Temple's bound with a proved gap for a 16-site piece of the square lattice in the Hubbard model

The sites, with one orbital each, lie on a square grid:

 1   2   3   4
 5   6       7   8   9
10  11  12  13  14
    15  16

The 20 nearest-neighbour bonds are 1–2–3–4, 5–6, 7–8–9, 10–11–12–13–14, 15–16, 1–5, 2–6, 4–7, 5–10, 6–11, 7–13, 8–14, 11–15 and 12–16. The Hamiltonian is H = −t Σ hᵢⱼ + U Σ nᵢ↑nᵢ↓, where hᵢⱼ = Σσ (c†ᵢσ cⱼσ + h.c.) hops along a bond. Here t = 1 and U = 8, so energies are in units of t.

With four electrons and total spin 1, this finite lattice model has 7,140 multiplets, with energies E₀ ≤ E₁ ≤ …. We bound E₀ from both sides, using only products of the Hamiltonian with vectors.

Bounds are rounded outwards: lower ones (including Temple's ρ) down, and upper ones (the mean energies) up. Differences and percentages come from the printed numbers.

Temple's inequality says that a state with mean energy m and variance σ² gives E₀ ≥ m − σ²/(ρ − m), provided that m < ρ ≤ E₁. It follows from ⟨(H − E₀)(H − ρ)⟩ ≥ 0. A Ritz value for E₁ is an upper bound, so it can't serve as ρ. But the repulsion is positive, so no level Eⱼ falls as U grows, and at U = 0 all are known. The one-electron levels are ±2.7328, ±2.3202, ±1.9753, ±1.3294, ±0.8408, ±0.7842, ±0.3970 and 0 (twice). Listing their occupations from the lowest up, the free triplets begin:

level | occupations | energy
E₀ | 211 | −9.7611
E₁ | 121 | −9.3485
E₂ | 2101 | −9.1152
E₃ | 112 | −9.0036
E₄ | 2011 | −8.7703
E₅ | 1201 | −8.7026

The free E₁ gives ρ = −9.349, but at U = 8 the best trial state has m = −9.041277, which is above it. So start from E₄ ≥ −8.771 and raise U in steps, with the start and the steps planned from the numerical low spectrum up to the final U. Eⱼ ≥ x means that at most j levels lie below x, so finding i of them in a window under x leaves at most j − i below the window, there and at all larger U. Residuals verify each value to 10⁻⁴ (0.09 s in all, without the planning).

U | known | eigenvalues found below that | conclusion
1.4 | E₄ ≥ −8.771 | −8.7778 | E₃ ≥ −8.778
3 | E₃ ≥ −8.778 | −8.7855 | E₂ ≥ −8.786
6.2 | E₂ ≥ −8.786 | −8.7923 | E₁ ≥ −8.793

So ρ = −8.793 is valid at U = 8, whereas such a chain from E₂ or E₃ is estimated to end near −9.12 or −9.03. The trial states are Lanczos vectors grown from the free ground triplet, which has Σ⟨nᵢ↑nᵢ↓⟩ = 0.0078 + 0.0186 + 0.0025 + 0.0016 + 0.0209 + 0.0318 + 0.0079 + 0.0037 + 0.0001 + 0.0085 + 0.0611 + 0.0263 + 0.0118 + 0.0026 + 0.0094 + 0.0070 = 0.2216, and so m ≈ −9.7611 + 8×0.2216. The tridiagonal matrix begins with −7.99, 2.85, −2.47, −0.41, 0.94 on its diagonal and 3.32, 2.55, 3.10, 5.12 beside it. Lehmann's bound is Temple's for the vector of the same Krylov space that makes it highest. Widths are shares of the 1.05 that m gains in all.

Lanczos steps | m ≥ E₀ | σ² | ρ − m | Temple | width | Lehmann | width
0 | −7.988 | 11.0 | −0.805 | no bound | – | no bound | –
1 | −8.925 | 0.479 | 0.132 | −12.6 | 350% | −12.5 | 340%
2 | −9.004 | 0.123 | 0.211 | −9.59 | 56% | −9.48 | 45%
3 | −9.022 | 0.0643 | 0.229 | −9.31 | 27% | −9.20 | 17%
4 | −9.032 | 0.0240 | 0.239 | −9.14 | 10% | −9.093 | 5.8%
6 | −9.0385 | 0.00658 | 0.2455 | −9.066 | 2.6% | −9.053 | 1.4%
8 | −9.0404 | 0.00259 | 0.2474 | −9.051 | 1.0% | −9.0447 | 0.41%
10 | −9.0410 | 0.000838 | 0.2480 | −9.0444 | 0.32% | −9.0424 | 0.13%
12 | −9.04119 | 0.000272 | 0.24819 | −9.0423 | 0.11% | −9.04165 | 0.044%
15 | −9.041265 | 0.000047 | 0.248265 | −9.04146 | 0.019% | −9.041340 | 0.0071%
20 | −9.041277 | 0.0000035 | 0.248277 | −9.041292 | 0.0014% | −9.041282 | 0.00048%

Taking E₀ ≈ −9.041277, after three steps the upper bound is off by 0.019 and Temple's by 0.27. The inequality allows the admixed states to sit at ρ, 0.248 above E₀, while their typical excitation energy σ²/(m − E₀) is 0.0643/0.019 ≈ 3.4. The numerical E₁ ≈ −8.742 in place of ρ would narrow Temple's last bracket by a factor of 1.21. Temple's last bound is −9.041292, and Lehmann's best gives −9.041282 ≤ E₀ ≤ −9.041277. This triplet is nondegenerate, with the next at least 0.248277 higher.